Bounds on BeH₂⁴⁺ (equilateral triangle, R = 2 bohr) carried over from other molecules

Two electrons move in the continuum around fixed nuclei: Be, H(1) and H(2) form an equilateral triangle of side R, where R = 2. In atomic units Ĥ = h₁ + h₂ + 1/r₁₂, with h = −∇²/2 − 4/r_Be − 1/r_H(1) − 1/r_H(2). Energies omit the nuclear repulsion, 1/2 + 2·4/2 = 4.5. The point group is C2v, with Be at (0, 0, 0.58), H(1) at (0, 1.00, −1.15) and H(2) at (0, −1.00, −1.15). How well do certified results for other charges and sizes bound the energy E of its lowest singlet and triplet, with no new integral?

Bounds are rounded outwards (lower ones down, upper ones up), with L/κ and its weighted sum rounded down. Percentages come from the printed numbers.

Let another molecule have the certified lower bound L, and fit on some of these centres when enlarged κ times. Scaling gives κT − ΣZ/r + 1/r₁₂ ≥ L/κ with its charges Z, where T is the kinetic energy. Averaging over equivalent placings shares those charges out. From a library of solved molecules of comparable charge and size, a linear program picks some, with weights w that use no more repulsion than Ĥ has (Σw ≤ 1), and leave a share t = 1 − Σwκ ≥ 0 of T. If charges totalling z are missing once w is rounded down, they and tT are bounded like a hydrogenic atom, which costs z²/t for singlets and 5z²/(8t) for triplets. Then E is at least Σ wL/κ less that cost. Each row names a molecule, its charges and the centres that it is put on, and κ is the first two centres' distance here over that in the molecule (rounded up if irrational). The linear program is run with molecules of up to two and then three centres, and a run is left out if it closes under a tenth of the remaining gap to the direct upper bound below.

singlets of diatomics | L | κ | Z at Be | Z at H(1) | L/κ | w
BeHe⁴⁺ (4, 2) on Be, H(1) | −15.664 | 2/2 = 1 | 4 | 1 | −15.664 | 1
weighted sum |  | 1 | 4 | 1 | −15.6640 | 1

No charge is missing, so E ≥ −15.6640. From above, the library's best singlet trial function for this shape, that of BeHeH⁵⁺ (4, 2, 1) on Be, H(1), H(2), with κ = 1, has T ≤ 13.612, 1/r₁₂ ≤ 2.185 and Σ1/r ≥ 7.359 at Be, 1.010 at H(1) and 1.007 at H(2), so E ≤ 13.612 + (2.185 − 4·7.359 − 1.010 − 1.007) ≤ −15.656.

triplets of diatomics | L | κ | Z at Be | Z at H(1) | L/κ | w
BeHe⁴⁺ (4, 2) on Be, H(1) | −12.552 | 2/2 = 1 | 4 | 1 | −12.552 | 1
weighted sum |  | 1 | 4 | 1 | −12.5520 | 1

No charge is missing, so E ≥ −12.5520.

triplets of up to three centres | L | κ | Z at Be | Z at H(1) | L/κ | w
CH⁵⁺ (6, 1) on Be, H(1) | −23.370 | 2/1.25 = 1.6 | 6 | 0.5 | −14.607 | 0.0625
LiH₂³⁺ (3, 1, 1) on Be, H(1), H(2) | −7.147 | 2/2.5 = 0.8 | 3 | 1 | −8.934 | 0.65625
BHe₂⁷⁺ (5, 2, 2) on Be, H(1), H(2) | −21.718 | 2/1.5 = 4/3 | 5 | 2 | −16.289 | 0.03125
CH₂⁶⁺ (6, 1, 1) on Be, H(1), H(2) | −24.555 | 2/1.5 = 4/3 | 6 | 1 | −18.417 | 0.25
weighted sum |  | 1 | 4 | 1 | −11.8892 | 1

No charge is missing, so E ≥ −11.8892. From above, the library's best triplet trial function for this shape, that of LiH₂³⁺ (3, 1, 1) on Be, H(1), H(2), with κ = 0.8, has T ≤ 5.276, 1/r₁₂ ≤ 0.482 and Σ1/r ≥ 3.521 at Be and 1.169 at H(1)/H(2), so E ≤ 5.276/0.8² + (0.482 − 4·3.521 − 2·1.169)/0.8 ≤ −11.681.

Solving this system directly shows the losses. In brackets is each bound's distance from the direct upper bound, relative to the ionization energy (the ion's ground energy, from a separate trial function, less this level's upper bound: −9.002 + 15.660 = 6.658 for ¹A₁, −9.002 + 11.756 = 2.754 for ³A₁):

spin | direct enclosure | direct, without electron repulsion | carried lower bounds | carried upper bound
singlet | [−15.66088755, −15.66087903] | −18.022 (35%) | −15.6640 (0.047%) | −15.656 (0.073%)
triplet | [−11.756793, −11.756602] | −12.481 (26%) | −12.5520 (29%), −11.8892 (4.8%) | −11.681 (2.7%)

The carried bounds alone put the triplet at least 3.7668 above the singlet.